Contact forces on a line: energy bounds for AAB, ABB and AABB with masses 3 : 1

Particles on a continuous line, at zero total momentum, have H = Σpᵢ²/2mᵢ − Σgᵢⱼ δ(xᵢ − xⱼ), with ħ = 1, masses m_A = 3 and m_B = 1, and couplings g_AA = −1, g_AB = 3 and g_BB = 2. Like particles are bosons. Bound the bottom E of the spectrum of AAB, ABB and AABB, and test its stability.

Bounds given as decimals are rounded outwards (lower ones down, upper ones up), and decimal values of ε down. Percentages come from the printed numbers.

Pairs. If the kinetic energy is shared out as Σaᵢⱼpᵢⱼ², with pᵢⱼ conjugate to xᵢ − xⱼ, each attractive pair contributes at least −g²/4a. With μ the reduced mass, the naive a = 1/[2μ(N − 1)], for N particles, drops the pairs' overall motion, and Hall and Post's a = (mᵢ + mⱼ)/(2μΣm) does not. Their optimized version also mixes spectators' momenta into each pᵢⱼ (particles are numbered alphabetically). Percentages are gaps to the best upper bound, relative to its size.
For AAB, the attractive pairs AB get a = 1/3 and E ≥ 2 × (−27/4) = −27/2 (122%), or a = 8/21 and E ≥ 2 × (−189/32) = −189/16 (95%). With p₁₃ = (p₁ − p₃)/2 − (3/62)p₂, the shares can be a = 0.55366, rounded down, and E ≥ −8.128 (34%).
For ABB, the attractive pairs AB and BB get a = (1/3, 1/2) and E ≥ 2 × (−27/4) − 2 = −31/2 (57%), or a = (8/15, 2/5) and E ≥ 2 × (−135/32) − 5/2 = −175/16 (10%). Optimizing gained nothing, once the mixing was rounded to simple fractions.
For AABB, the attractive pairs AB and BB get a = (2/9, 1/3) and E ≥ 4 × (−81/8) − 3 = −87/2 (128%), or a = (1/3, 1/4) and E ≥ 4 × (−27/4) − 4 = −31 (63%). With p₁₃ = (p₁ − p₃)/2 + (19/378)p₂ + (4/27)p₄ and p₃₄ = (p₃ − p₄)/2, the shares can be a = (0.4095, 0.3117), rounded down, and E ≥ −25.19 (32%).

Orderings. Cut space into the orderings of the particles, and split each contact's g into shares y and y′ for the two orderings that meet there. In one ordering, give the particles numbers u that step up by y from left to right. Completing the squares |∂ᵢΨ + 2mᵢuᵢΨ|², with Σmu shifted to 0, absorbs those shares and leaves the energy ε = −2[Σmu² − (Σmu)²/Σm], so E ≥ min ε. One choice is y = g/2. Another is Barta's, 2mᵢuᵢ = −∂ᵢ ln ψ for ψ = exp(−Σκᵢⱼ|xᵢ − xⱼ|) with κ = μg, and then ε is ψ's local energy. Mirror images are counted together.
For AAB, κ = −3/2 (AA) and 9/4 (AB).
ordering | ε for y = g/2 | 2mu from ψ | its ε
AAB | −24/7 | −3/4, −15/4, 9/2 | −201/16
ABA | −27 | −3/4, 0, 3/4 | −3/16
Halving is limited by ABA, where u = (0, 3/2, 3) and E ≥ −2[117/4 − (21/2)²/7] = −27 (345%). Barta's choice is limited by AAB, and gives E ≥ −201/16 (107%).
For ABB, κ = 9/4 (AB) and 1 (BB).
ordering | ε for y = g/2 | 2mu from ψ | its ε
ABB | −53/5 | −9/2, 5/4, 13/4 | −151/16
BAB | −9 | −13/4, 0, 13/4 | −169/16
Halving is limited by ABB, where u = (0, 3/2, 5/2) and E ≥ −2[17/2 − 4²/5] = −53/5 (7.1%). Barta's choice is limited by BAB, and gives E ≥ −169/16 (6.7%).
For AABB, κ = −3/2 (AA), 9/4 (AB) and 1 (BB).
ordering | ε for y = g/2 | 2mu from ψ | its ε
AABB | −175/16 | −3, −6, 7/2, 11/2 | −115/4
ABAB | −171/4 | −3, −1, −3/2, 11/2 | −35/2
ABBA | −49 | −3, −1, 1, 3 | −4
BAAB | −7 | −11/2, 3/2, −3/2, 11/2 | −31
Halving is limited by ABBA, where u = (0, 3/2, 5/2, 4) and E ≥ −2[113/2 − 16²/8] = −49 (157%). Barta's choice is limited by BAAB, and gives E ≥ −31 (63%).

Best shares. Maximizing min ε, with y + y′ ≥ g at each contact, is a convex problem, whose solution is rounded here. The last column compares its multipliers with the orderings' probabilities in the best one-term trial state, each rounded so that they add up to 1. For AAB:
ordering | y | ε | probability
AAB | −0.5, 2.22 | −7.403 | 0.736 / 0.552
ABA | 0.78, 0.78 | −7.301 | 0.264 / 0.448
So E ≥ −7.403, and with six decimals in y, E ≥ −7.376 (22%, 0.05 s).
For ABB:
ordering | y | ε | probability
ABB | 1.426, 1 | −9.903 | 0.577 / 0.582
BAB | 1.574, 1.574 | −9.910 | 0.423 / 0.418
So E ≥ −9.910, and with six decimals in y, E ≥ −9.9058 (0.042%, 0.01 s).
For AABB:
ordering | y | ε | probability
AABB | −0.5, 2.23, 1 | −20.21 | 0.317 / 0.253
ABAB | 0.55, 0.77, 2.24 | −20.13 | 0.337 / 0.373
ABBA | 0.76, 1, 0.76 | −20.06 | 0.114 / 0.191
BAAB | 2.45, −0.5, 2.45 | −20.11 | 0.232 / 0.183
So E ≥ −20.21, and with six decimals in y, E ≥ −20.14 (5.6%, 0.02 s).

Upper bounds. The state exp(−Σ c × gap between neighbours) is continuous if each rate c depends only on the two groups that the gap separates, and an ordering then has weight Π1/c, as does its mirror image.
For AAB, ψ has c = 3/4 (A|AB) and 9/2 (B|AA), and the weighted mean of its ε gives E ≤ −105/32. Rates (2.4, 3.9) give −5.793, and a sum of six such terms gives −6.070 (0.2 s).
For ABB, ψ has c = 9/2 (A|BB) and 13/4 (B|AB), and the weighted mean of its ε gives E ≤ −871/88. Rates (4.6, 3.2) give −9.8986, and a sum of six such terms gives −9.9016 (0.1 s).
For AABB, ψ has c = 3 (A|ABB), 11/2 (B|AAB), 9 (AA|BB) and 4 (AB|AB), and the weighted mean of its ε gives E ≤ −16.09. Rates (4.9, 5, 8.4, 5.7) give −18.64, and a sum of six such terms gives −19.07 (1.8 s).

Result. The same method bounds the fragments, whose energies are the break-up thresholds. For AAB, −7.376 ≤ E ≤ −6.070. The thresholds obey E(AB) ≥ −27/8 and E(AA) ≥ 0, so AAB is stable by at least 2.6. For ABB, −9.9058 ≤ E ≤ −9.9016. The thresholds obey E(AB) ≥ −27/8 and E(BB) ≥ −1, so ABB is stable by at least 6.5. For AABB, −20.14 ≤ E ≤ −19.07. The thresholds obey E(ABB) ≥ −9.91, E(AAB) ≥ −7.38, E(AB) + E(AB) ≥ −6.75 and E(BB) + E(AA) ≥ −1.00, so AABB is stable by at least 9.1.